Testing second-order perturbation theory for a quadratic-plus-quartic potential in three dimensions

(a) A particle in three dimensions has H = −∇² + V with V = r⁴/2 + 3r² (ħ²/2m = 1). E₀ is its lowest energy. Let C be the energy through second order in P = r⁴/2 + 2r². First order is too high and the second-order term is negative, which suggests E₀ ≥ C. Prove or refute this.
(b) E₀ is its lowest energy with angular momentum ℓ = 1. The rest is as in (a).
(c) E₀ is its lowest energy with angular momentum ℓ = 2. The rest is as in (a).

Bounds are rounded outwards (lower ones down, upper ones up), and in the proof C is rounded towards E₀. Gaps and percentages come from the rounded numbers as printed.

(a) The ground state has no node, so work among radial states. Here ∇²ψ = ψ″ + 2ψ′/r, with weight r².

Without P the state is φ = e^(−r²/2), at energy 3. Averaging over the normalized φ², ⟨rⁿ⁺²⟩/⟨rⁿ⟩ = (n + 3)/2, so ⟨r²⟩ = 3/2, ⟨r⁴⟩ = 15/4, ⟨r⁶⟩ = 105/8 and ⟨r⁸⟩ = 945/16. Then the first order is ⟨r⁴/2 + 2r²⟩ = 15/8 + 3 = 39/8. The correction gφ solves −∇²g + 2rg′ = −r⁴/2 − 2r² + 39/8, and matching powers gives g = −r⁴/16 − 13r²/16. The second order is
  ⟨g(P − 39/8)⟩ = ⟨−r⁸/32 − 17r⁶/32 − 169r⁴/128 + 507r²/128⟩ = −945/512 − 1785/256 − 2535/512 + 1521/256 = −501/64
so C = 3 + 39/8 − 501/64 = 3/64 < 0.047.

For real W(r), integrating ‖ψ′ + Wψ‖² by parts gives H = A†A + U, with A = d/dr + W and U = V + div W − W², where div W = W′ + 2W/r (it is enough to treat ψ that vanish near r = 0). As A†A ≥ 0, E₀ ≥ inf U, and a number lies under U if the difference can be written with no negative term. With W = ar, U = r⁴/2 + (3 − a²)r² + 3a, and inf U is largest near a = 1.94. For W = 2r,
  div W = 6 and W² = 4r²
  U = r⁴/2 − r² + 6
  U − 11/2 = r⁴/2 − r² + 1/2 = (1/2)(r² − 1)² ≥ 0
so E₀ ≥ 11/2 = 5.5. That exceeds C, so the claim is true here.

Upper bound. The mean energy of any trial state is at least E₀. The state ψ = e^(−ar²/2) has ⟨rⁿ⁺²⟩/⟨rⁿ⟩ = (n + 3)/(2a), and kinetic energy 3a/2. So ⟨H⟩ = 3a/2 + 15/(8a²) + 9/(2a), which has a minimum near a = 2.05, and a = 2 gives E₀ ≤ 3 + 15/32 + 9/4 = 183/32 < 5.719.

So 5.500 ≤ E₀ ≤ 5.719, a gap of 3.8% of the zero-point energy. Numerically (uncertified) E₀ ≈ 5.7106. On the same scale the lower bound misses it by 3.7%, and the upper by 0.15%. C ≈ 0.0469 lies below the numerical E₀ by 99.2% of that scale.

(b) Writing ψ = rYf(r), with Y a spherical harmonic, makes f a radial function in 5 dimensions, with ∇²f = f″ + 4f′/r and weight r⁴.

Without P the state is φ = e^(−r²/2), at energy 5. Averaging over the normalized φ², ⟨rⁿ⁺²⟩/⟨rⁿ⟩ = (n + 5)/2, so ⟨r²⟩ = 5/2, ⟨r⁴⟩ = 35/4, ⟨r⁶⟩ = 315/8 and ⟨r⁸⟩ = 3465/16. Then the first order is ⟨r⁴/2 + 2r²⟩ = 35/8 + 5 = 75/8. The correction gφ solves −∇²g + 2rg′ = −r⁴/2 − 2r² + 75/8, and matching powers gives g = −r⁴/16 − 15r²/16. The second order is
  ⟨g(P − 75/8)⟩ = ⟨−r⁸/32 − 19r⁶/32 − 165r⁴/128 + 1125r²/128⟩ = −3465/512 − 5985/256 − 5775/512 + 5625/256 = −1245/64
so C = 5 + 75/8 − 1245/64 = −325/64 < −5.0781.

For real W(r), integrating ‖f′ + Wf‖² by parts gives H = A†A + U, with A = d/dr + W and U = V + div W − W², where div W = W′ + 4W/r (it is enough to treat f that vanish near r = 0). With W = ar, U = r⁴/2 + (3 − a²)r² + 5a, and inf U is largest near a = 2.05. For W = 2r,
  div W = 10 and W² = 4r²
  U = r⁴/2 − r² + 10
  U − 19/2 = r⁴/2 − r² + 1/2 = (1/2)(r² − 1)² ≥ 0
so E₀ ≥ 19/2 = 9.5. That exceeds C, so the claim is true here.

Upper bound. The state f = e^(−ar²/2) has ⟨rⁿ⁺²⟩/⟨rⁿ⟩ = (n + 5)/(2a), and kinetic energy 5a/2. So ⟨H⟩ = 5a/2 + 35/(8a²) + 15/(2a), which has a minimum near a = 2.15, and a = 11/5 gives E₀ ≤ 11/2 + 875/968 + 75/22 = 9499/968 < 9.8131.

A more flexible state does better. Take f = (1 + r²/4)φ with φ = e^(−5r²/4), so that f′/φ = −5r³/8 − 2r. Averaging over the normalized φ², ⟨rⁿ⁺²⟩/⟨rⁿ⟩ = (n + 5)/5, so ⟨r²⟩ = 1, ⟨r⁴⟩ = 7/5, ⟨r⁶⟩ = 63/25 and ⟨r⁸⟩ = 693/125. Then
  norm = ⟨r⁴/16 + r²/2 + 1⟩ = 7/80 + 1/2 + 1 = 127/80
  kinetic = ⟨25r⁶/64 + 5r⁴/2 + 4r²⟩ = 63/64 + 7/2 + 4 = 543/64
  potential = ⟨r⁸/32 + 7r⁶/16 + 2r⁴ + 3r²⟩ = 693/4000 + 441/400 + 14/5 + 3 = 28303/4000
and E₀ ≤ (543/64 + 28303/4000)/(127/80) < 9.8017.

So 9.5000 ≤ E₀ ≤ 9.8017, a gap of 3.1% of the height above the bottom of the well. Numerically (uncertified) E₀ ≈ 9.79938. On the same scale the lower bound misses it by 3.1%, and the upper bounds 9.8131 and 9.8017 by 0.14% and 0.024%. C ≈ −5.07813 lies below the numerical E₀ by 152% of that scale.

(c) Writing ψ = r²Yf(r), with Y a spherical harmonic, makes f a radial function in 7 dimensions, with ∇²f = f″ + 6f′/r and weight r⁶.

Without P the state is φ = e^(−r²/2), at energy 7. Averaging over the normalized φ², ⟨rⁿ⁺²⟩/⟨rⁿ⟩ = (n + 7)/2, so ⟨r²⟩ = 7/2, ⟨r⁴⟩ = 63/4, ⟨r⁶⟩ = 693/8 and ⟨r⁸⟩ = 9009/16. Then the first order is ⟨r⁴/2 + 2r²⟩ = 63/8 + 7 = 119/8. The correction gφ solves −∇²g + 2rg′ = −r⁴/2 − 2r² + 119/8, and matching powers gives g = −r⁴/16 − 17r²/16. The second order is
  ⟨g(P − 119/8)⟩ = ⟨−r⁸/32 − 21r⁶/32 − 153r⁴/128 + 2023r²/128⟩ = −9009/512 − 14553/256 − 9639/512 + 14161/256 = −2429/64
so C = 7 + 119/8 − 2429/64 = −1029/64 < −16.078.

For real W(r), integrating ‖f′ + Wf‖² by parts gives H = A†A + U, with A = d/dr + W and U = V + div W − W², where div W = W′ + 6W/r (it is enough to treat f that vanish near r = 0). With W = ar, U = r⁴/2 + (3 − a²)r² + 7a, and inf U is largest near a = 2.15. For W = 9r/4,
  div W = 63/4 and W² = 81r²/16
  U = r⁴/2 − 33r²/16 + 63/4
  U − 68/5 = r⁴/2 − 33r²/16 + 43/20 = (1/2)(r² − 33/16)² + 59/2560 ≥ 0
so E₀ ≥ 68/5 = 13.6. That exceeds C, so the claim is true here.

Upper bound. The state f = e^(−ar²/2) has ⟨rⁿ⁺²⟩/⟨rⁿ⟩ = (n + 7)/(2a), and kinetic energy 7a/2. So ⟨H⟩ = 7a/2 + 63/(8a²) + 21/(2a), which has a minimum near a = 2.24, and a = 9/4 gives E₀ ≤ 63/8 + 14/9 + 14/3 = 1015/72 < 14.098.

So 13.600 ≤ E₀ ≤ 14.098, a gap of 3.5% of the height above the bottom of the well. Numerically (uncertified) E₀ ≈ 14.0816. On the same scale the lower bound misses it by 3.4%, and the upper by 0.12%. C ≈ −16.0781 lies below the numerical E₀ by 214% of that scale.